A wire with five sharp bends

A hard-walled strip of width 1 has mitred corners. Its centre line comes from infinity, turns 90° left at A, runs 2.5, turns 120° right at B, runs 1.5, turns 45° right at C, runs 1.5, turns 60° left at D, runs 1, turns 30° left at E, and goes on for ever. Bound the eigenvalues λₙ of −∇² below the continuum's edge π².

Bounds are rounded outwards (lower ones down, upper ones up). Gaps and binding energies come from the printed numbers.

A 60° sector of radius 2 fits into the outer corner at B, out to the inner corner. The first zero of J₃ is below 6.381, so λ₁ ≤ (6.381/2)² ≤ 10.18, too high to show binding.

Let the two leads start 1/4 beyond the first and last inner corners. Cut each lead off. A hard wall at the cut raises the levels. A Robin wall with the coefficient κ = √(t − ε), where t is that lead's threshold, can only lower any level that lies below the energy ε. With ε at the edge, finite elements (Lehmann–Goerisch from below, Ritz from above) bracket the count:

lead kept, in widths | Robin levels ≥ | hard levels ≤ | count | time
0 | 7.840, 8.863, 9.600, 11.30 | 7.875, 10.11 | 1 to 3 | 0.3 s
1/2 | 7.856, 9.103, 9.651, 10.96 | 7.866, 9.682, 10.01 | 2 to 3 | 0.3 s
3/2 | 7.859, 9.252, 9.698, 10.47 | 7.863, 9.366, 9.830, 11.21 | 3 | 0.3 s

Putting ε at each level gives the lower bounds below, and trial tails that decay at the rate κ give the upper ones. Binding is the edge minus the upper bound.

n | κ | lower | upper | binding/edge | gap/binding
1 | 1.416 | 7.86087 | 7.86176 | 20.3% | 0.044%
2 | 0.7525 | 9.30198 | 9.30289 | 5.74% | 0.16%
3 | 0.3555 | 9.74284 | 9.74309 | 1.28% | 0.20%

So exactly three levels lie below the edge. By the same method, a lone bend has its lowest level in [9.8597, 9.8599] at 30°, [9.8208, 9.8210] at 45°, [9.7195, 9.7199] at 60°, [9.1690, 9.1702] at 90° and [7.9131, 7.9186] at 120°. So by the upper bounds λ₁ binds 1.03 times as strongly as the sharpest bend alone. The table gives the trial probabilities (uncertified).

n | AB | BC | CD | DE | both ends
1 | 49.3% | 46.6% | 3.0% | 0.1% | 1.0%
2 | 37.7% | 3.7% | 1.8% | 0.5% | 56.3%
3 | 1.7% | 1.5% | 26.1% | 30.6% | 40.1%